Handy–Bessis bounds for the double well x⁸ + x⁴ − 3x²

A particle on the whole line has H = ½p² + V, with V = x⁸ + x⁴ − 3x² and ħ = m = 1. V has local minima of −1.37 at x ≈ ±0.853; a local maximum of 0 at x = 0. Bound the lowest level, E₀.

Bounds, including derived ones, are rounded outwards (lower ones down, upper ones up). Widths come from the printed numbers.

The lowest state has no node, so μₜ = ∫xᵗψ dx are the moments of a positive measure. For a test function h, (H − E)h = R with
  R = −0.5h″ + (x⁸ + x⁴ − 3x² − E)h.
At E = E₀, ∫Rψ dx = 0. Taking h = xᵗ for even t gives
  μₜ₊₈ + μₜ₊₄ − 3μₜ₊₂ − Eμₜ − 0.5t(t − 1)μₜ₋₂ = 0
With μ₀ = 1, in terms of E, μ₂, μ₄ and μ₆,
  μ₈ = E + 3μ₂ − μ₄
  μ₁₀ = 1 + Eμ₂ + 3μ₄ − μ₆
  μ₁₂ = −E + 3μ₂ + μ₄ + Eμ₄ + 3μ₆
  μ₁₄ = −1 + 3E + 9μ₂ − Eμ₂ + 9μ₄ + μ₆ + Eμ₆
  μ₁₆ = 3 + E + E² − 3μ₂ + 6Eμ₂ + 8μ₄ − 2Eμ₄ + 22μ₆

Their Hankel matrix must be positive. For instance,
  μ₄μ₈ − μ₆² = Eμ₄ + 3μ₂μ₄ − μ₄² − μ₆² ≥ 0
  μ₆μ₁₀ − μ₈² = −E² − 6Eμ₂ + 2Eμ₄ + μ₆ − 9μ₂² + 6μ₂μ₄ + Eμ₂μ₆ − μ₄² + 3μ₄μ₆ − μ₆² ≥ 0
Where that fails, some h has R > 0, which the integral above forbids at E₀. At E = −0.2,
  h = x⁶ − 3.6x⁴ + x² + 6
  h″ = 30x⁴ − 43.2x² + 2
  R = x¹⁴ − 3.6x¹² + 2x¹⁰ − 0.6x⁸ + 12x⁶ − 12.72x⁴ + 3.8x² + 0.2
R is positive, with minimum 0.20 at x = 0. As h > 0 too, the local energy E + R/h exceeds E, and E₀ > −0.2 (Barta).
At E = 1,
  h = x⁶ − 20x⁴ + 120x² − 140
  h″ = 30x⁴ − 240x² + 240
  R = x¹⁴ − 20x¹² + 121x¹⁰ − 163x⁸ + 179x⁶ − 495x⁴ + 420x² + 20
R is positive, with minimum 13 at x ≈ ±1.17. Here h changes sign at x ≈ ±1.23. Kept only where h < 0, so that hR < 0, the test function is a trial state of energy below E, so E₀ < 1.
The table has the best bounds found as more moments are used, each with an exactly checked h. Diagonalization guides the search for E. The interval's width is relative to the first excitation energy, E₁ − E₀ ≈ 1.43.

moments up to | largest parity block | E₀ | width | seconds
x⁸ | 3 | ≥ −1.39 | — | 0.02
x¹⁰ | 3 | ≥ −1.39 | — | 0.02
x¹² | 4 | ≥ −1.05 | — | 0.02
x¹⁴ | 4 | [−0.11, 0.79] | 0.63 | 0.03
x¹⁶ | 5 | [−0.11, 0.16] | 0.19 | 0.03
x²⁰ | 6 | [0.035, 0.11] | 0.052 | 0.04
x²⁴ | 7 | [0.038, 0.0515] | 0.0094 | 0.04
x²⁸ | 8 | [0.04918, 0.0515] | 0.0016 | 0.05
x³² | 9 | [0.04935, 0.04972] | 2.6×10⁻⁴ | 0.06
x⁴⁰ | 11 | [0.0496036, 0.0496099] | 4.4×10⁻⁶ | 0.1

Any positive factor may multiply both the measure and the test function, which changes the recursion. With moments up to x²⁰, and factors scaled to the diagonalized state's size:

factor | E₀ | width
exp(−0.3x²) | [0.020, 0.073] | 0.037
exp(−0.8x²) | [0.005, 0.058] | 0.037
exp(−2x²) | [0.043, 0.089] | 0.032
exp(−0.2x⁴) | [0.036, 0.0539] | 0.013
exp(−0.6x⁴) | [0.0480, 0.0505] | 0.0017
exp(−1.4x⁴) | ≤ 0.13 | —

With the factor exp(−0.6x⁴),
  R = −0.5h″ + 2.4x³h′ + (x⁸ − 2.88x⁶ + x⁴ + 0.6x² − E)h
  μₜ₊₈ − 2.88μₜ₊₆ + μₜ₊₄ + 0.6(4t + 1)μₜ₊₂ − Eμₜ − 0.5t(t − 1)μₜ₋₂ = 0
At E = 0,
  h = x⁴ − 0.1x² + 9
  h′ = 4x³ − 0.2x
  h″ = 12x² − 0.2
  R = x¹² − 2.98x¹⁰ + 10.288x⁸ − 15.82x⁶ + 8.46x⁴ − 0.6x² + 0.1
R is positive, with minimum 0.089 at x ≈ ±0.199. Also h > 0, so E₀ > 0.
At E = 0.1,
  h = x⁶ − 3.2x⁴ + 2x² − 21
  h′ = 6x⁵ − 12.8x³ + 4x
  h″ = 30x⁴ − 38.4x² + 4
  R = x¹⁴ − 6.08x¹² + 12.216x¹⁰ − 14.96x⁸ + 29.74x⁶ − 24.88x⁴ + 6.4x² + 0.1
R is positive, with minimum 0.10 at x = 0. Here h changes sign at x ≈ ±2.00, so E₀ < 0.1.

moments up to | E₀ with this factor | width | seconds
x⁸ | ≥ −2.00 | — | 0.02
x¹⁰ | [−0.18, 0.33] | 0.36 | 0.02
x¹² | [0.019, 0.32] | 0.21 | 0.02
x¹⁴ | [0.019, 0.085] | 0.046 | 0.02
x¹⁶ | [0.029, 0.0524] | 0.016 | 0.03
x²⁰ | [0.0480, 0.0505] | 0.0017 | 0.03
x²⁴ | [0.04942, 0.049647] | 1.6×10⁻⁴ | 0.05
x²⁸ | [0.049590, 0.0496102] | 1.4×10⁻⁵ | 0.06
x³² | [0.04960646, 0.04960698] | 3.6×10⁻⁷ | 0.09

E₀ is concave in the coefficient of x⁸ in V, with slope ⟨x⁸⟩. The same method gives E₀ ≥ 0.0362696 at 0.95 and E₀ ≥ 0.0623239 at 1.05. The chords to E₀ ≤ 0.04960698 at 1 put ⟨x⁸⟩ in [0.254, 0.267], and diagonalization gives 0.260.

Perturbation theory about the oscillator 8x², whose lowest state is exp(−2x²), multiplies that state by 1 + h₁ + h₂ + …, with
  h₁ = (16005x² − 1188x⁴ − 448x⁶ − 384x⁸)/12288
  h₂ = (3757817700x² + 7998957225x⁴ − 1652208600x⁶ − 540981840x⁸ − 322769664x¹⁰ + 62182400x¹² + 17940480x¹⁴ + 5160960x¹⁶)/10569646080
Its partial sums, of the terms as rounded, compare with the best bounds on E₀ as follows.

order | energy term | sum | (sum − nearer bound)/(E₁ − E₀)
0 and 1 | 2857/4096 ≈ 0.6975 | 0.6975 | 0.45
2 | ≈ −0.3555 | 0.3420 | 0.20
3 | ≈ −0.1625 | 0.1795 | 0.091
4 | ≈ −0.0900 | 0.0895 | 0.028
5 | ≈ 0.0989 | 0.1884 | 0.097
6 | ≈ −2.7254 | −2.5370 | −1.8

Let E* be the lowest level for odd states. With test functions x exp(−0.6x⁴) h,
  R = −0.5h″ + (2.4x³ − x⁻¹)h′ + (x⁸ − 2.88x⁶ + x⁴ + 3x² − E)h
  μₜ₊₈ − 2.88μₜ₊₆ + μₜ₊₄ + 0.6(4t + 5)μₜ₊₂ − Eμₜ − 0.5t(t + 1)μₜ₋₂ = 0
  μ₈ = E − 3μ₂ − μ₄ + 2.88μ₆
  μ₁₀ = (1875 + 1800E − 5400μ₂ + 625Eμ₂ − 6675μ₄ + 4559μ₆)/625
  μ₁₂ = (135000 + 113975E − 185675μ₂ + 45000Eμ₂ − 464975μ₄ + 15625Eμ₄ + 86373μ₆)/15625
At E = 1.46,
  h = x⁸ − 8x⁶ + 23x⁴ − 31.8x² + 65
  h′ = 8x⁷ − 48x⁵ + 92x³ − 63.6x
  h″ = 56x⁶ − 240x⁴ + 276x² − 63.6
  R = x¹⁶ − 10.88x¹⁴ + 47.04x¹² − 83.84x¹⁰ + 38.924x⁸ + 46.48x⁶ − 48.62x⁴ + 11.428x² + 0.5
R is positive, with minimum 0.30 at x ≈ ±0.744. Also h > 0, so E* > 1.46.
At E = 1.53,
  h = x⁶ − 4x⁴ + 6.4x² − 13.7
  h′ = 6x⁵ − 16x³ + 12.8x
  h″ = 30x⁴ − 48x² + 12.8
  R = x¹⁴ − 6.88x¹² + 18.92x¹⁰ − 18.732x⁸ − 6.074x⁶ + 21.34x⁴ − 10.892x² + 1.761
R is positive, with minimum 0.11 at x ≈ ±0.602. Here h changes sign at x ≈ ±1.82, so E* < 1.53.
Moments up to x³² put E* in [1.4837210, 1.4837231], and E* − E₀ in [1.43411402, 1.43411664].